Spin-1 Ising chain, with J₁, J₂, K₁, K₂, L and D

An infinite chain has spins S = 0 or ±1. The energy is the sum over i of w = J₁Sᵢ₋₁Sᵢ + J₂Sᵢ₋₂Sᵢ + K₁Sᵢ₋₁²Sᵢ² + K₂Sᵢ₋₂²Sᵢ² + LSᵢ₋₂Sᵢ₋₁²Sᵢ + DSᵢ². Bound the least energy per site, E₀, over all sequences, for (J₁, J₂, K₁, K₂, L, D) = (2, 4, 3, −2, 2, 1), (2, 4, −2, 4, −3, −4) and (−4, 1, −1, 6, 1, 2).

A sequence is a walk v → v′ on 9 states, the last two symbols, and w(x) is the cost of appending x. For any function u, u(v′) − u(v) telescopes, so E₀ ≥ min [w + u(v′) − u(v)] over all steps. Any cycle's mean cost is an upper bound, and the best u reaches the minimum mean cycle.

For (2, 4, 3, −2, 2, 1), no step is cheaper than appending − to ++, so E₀ ≥ −2 − 4 + 3 − 2 − 2 + 1 = −6. Let fₖ(v) = min [w + fₖ₋₁(v′)], with f₀ = 0, be the least cost of k steps from v.

v | w(+) | w(0) | w(−) | f₁ | f₂ | f₃ | f₄
++ | 10 | 0 | −6 | −6 | −8 | −14 | −16
+0 | 3 | 0 | −5 | −5 | −5 | −10 | −11
+− | 6 | 0 | −2 | −2 | −8 | −10 | −16
0+ | 6 | 0 | 2 | 0 | −5 | −6 | −10
00 | 1 | 0 | 1 | 0 | 0 | −4 | −5
0− | 2 | 0 | 6 | 0 | −5 | −6 | −10
−+ | −2 | 0 | 6 | −2 | −8 | −10 | −16
−0 | −5 | 0 | 3 | −5 | −5 | −10 | −11
−− | −6 | 0 | 10 | −6 | −8 | −14 | −16

Cutting the walk into free pieces of k steps gives E₀ ≥ min fₖ/k = −6, −4, −14/3, −4. Karp's algorithm finds the cycle (++−−), which gives E₀ ≤ −4, leaving gaps of 14%, 0, 4.8%, 0. Gaps are relative to the full range of the energy per site, from the minimum to the maximum mean cycle, 14. Take u = min [fₖ + 4k] over k = 0 to 4. Then no excess Δ = w + u(v′) − u(v) + 4 is negative:

v | u | Δ(+) | Δ(0) | Δ(−)
++ | −2 | 14 | 5 | 0
+0 | −1 | 8 | 5 | 0
+− | 0 | 10 | 3 | 0
0+ | 0 | 8 | 3 | 6
00 | 0 | 5 | 4 | 5
0− | 0 | 6 | 3 | 8
−+ | 0 | 0 | 3 | 10
−0 | −1 | 0 | 5 | 8
−− | −2 | 0 | 5 | 14

Δ vanishes along −− → −+ → ++ → +− → −−, which repeats (++−−), so E₀ = K₁ + K₂ + D − J₂ − L = −4. No other cycle ties. A cheapest fault, …(++−−) ++−0+−− (++−−)…, pays 3 on +− → −0 and 6 on 0+ → +−, or 9 in all. Now vary J₂ alone. As E₀ is concave, certificates at the crossings and limits (not shown) prove the whole table.

a ground state | E₀ | range
(+−) | 2 + J₂ | J₂ ≤ −5
(+0) | (J₂ − 1)/2 | −5 ≤ J₂ ≤ 0
(+0−0) | (−1 − J₂)/2 | 0 ≤ J₂ ≤ 1
(++−−) | −J₂ | J₂ ≥ 1

For (2, 4, −2, 4, −3, −4), no step is cheaper than appending − to 0+, so E₀ ≥ −2 − 2 − 4 = −8.

v | w(+) | w(0) | w(−) | f₁ | f₂ | f₃ | f₄
++ | 1 | 0 | −5 | −5 | −8 | −12 | −17
+0 | 4 | 0 | −4 | −4 | −12 | −15 | −18
+− | −3 | 0 | −1 | −3 | −6 | −12 | −15
0+ | −4 | 0 | −8 | −8 | −11 | −14 | −20
00 | −4 | 0 | −4 | −4 | −12 | −15 | −18
0− | −8 | 0 | −4 | −8 | −11 | −14 | −20
−+ | −1 | 0 | −3 | −3 | −6 | −12 | −15
−0 | −4 | 0 | 4 | −4 | −12 | −15 | −18
−− | −5 | 0 | 1 | −5 | −8 | −12 | −17

So E₀ ≥ min fₖ/k = −8, −6, −5, −5. Karp's algorithm finds the cycle (+0−), which gives E₀ ≤ −4, leaving gaps of 67%, 33%, 17%, 17%. Gaps are relative to the full range, 6. Take u = min [fₖ + 4k] over k = 0 to 4. Then no excess Δ = w + u(v′) − u(v) + 4 is negative:

v | u | Δ(+) | Δ(0) | Δ(−)
++ | −1 | 5 | 1 | 0
+0 | −4 | 8 | 4 | 0
+− | 0 | 1 | 0 | 2
0+ | −4 | 3 | 4 | 0
00 | −4 | 0 | 4 | 0
0− | −4 | 0 | 4 | 3
−+ | 0 | 2 | 0 | 1
−0 | −4 | 0 | 4 | 8
−− | −1 | 0 | 1 | 5

Δ vanishes along 0− → −+ → +0 → 0−, which repeats (+0−), so E₀ = (K₁ + K₂ + 2D − J₁ − J₂)/3 = −4. The only other such cycle, (+−0), shares no state with it, so there is no residual entropy. Now vary D alone.

a ground state | E₀ | range
(+−) | 1 + D | D ≤ −7
(+0−) | (2D − 4)/3 | −7 ≤ D ≤ 2
(0) | 0 | D ≥ 2

For (−4, 1, −1, 6, 1, 2), no step is cheaper than appending + to 0+, so E₀ ≥ −4 − 1 + 2 = −3.

v | w(+) | w(0) | w(−) | f₁ | f₂ | f₃ | f₄
++ | 5 | 0 | 9 | 0 | 0 | 0 | −1
+0 | 9 | 0 | 7 | 0 | 0 | −1 | −1
+− | 13 | 0 | 1 | 0 | 0 | 0 | −1
0+ | −3 | 0 | 5 | −3 | −3 | −3 | −3
00 | 2 | 0 | 2 | 0 | −1 | −1 | −1
0− | 5 | 0 | −3 | −3 | −3 | −3 | −3
−+ | 1 | 0 | 13 | 0 | 0 | 0 | −1
−0 | 7 | 0 | 9 | 0 | 0 | −1 | −1
−− | 9 | 0 | 5 | 0 | 0 | 0 | −1

So E₀ ≥ min fₖ/k = −3, −3/2, −1, −3/4. Karp's algorithm finds the cycle (++00), which gives E₀ ≤ −1/4, leaving gaps of 21%, 9.4%, 5.7%, 3.8%. Gaps are relative to the full range, 53/4. Take u = min [fₖ + (1/4)k] over k = 0 to 4. Then no excess Δ = w + u(v′) − u(v) + 1/4 is negative:

v | u | Δ(+) | Δ(0) | Δ(−)
++ | 0 | 21/4 | 0 | 37/4
+0 | −1/4 | 27/4 | 0 | 19/4
+− | 0 | 53/4 | 0 | 5/4
0+ | −11/4 | 0 | 11/4 | 8
00 | −1/2 | 0 | 1/4 | 0
0− | −11/4 | 8 | 11/4 | 0
−+ | 0 | 5/4 | 0 | 53/4
−0 | −1/4 | 19/4 | 0 | 27/4
−− | 0 | 37/4 | 0 | 21/4

Δ vanishes along 00 → 0+ → ++ → +0 → 00, which repeats (++00), so E₀ = (J₁ + K₁ + 2D)/4 = −1/4. Other cycles, such as (00−−), have no excess either. In all, 8 steps on 7 states lie on such cycles. The largest eigenvalue of their adjacency matrix is the root 1.1892 of x⁴ − 2, whose logarithm, 0.173, is the residual entropy per site. Now vary J₂ alone.

a ground state | E₀ | range
(+) | 4 + J₂ | J₂ ≤ −17/4
(++00) | −1/4 | −17/4 ≤ J₂ ≤ 23/4
(++0−−0) | (5 − J₂)/3 | 23/4 ≤ J₂ ≤ 13/2
(++−−) | 6 − J₂ | J₂ ≥ 13/2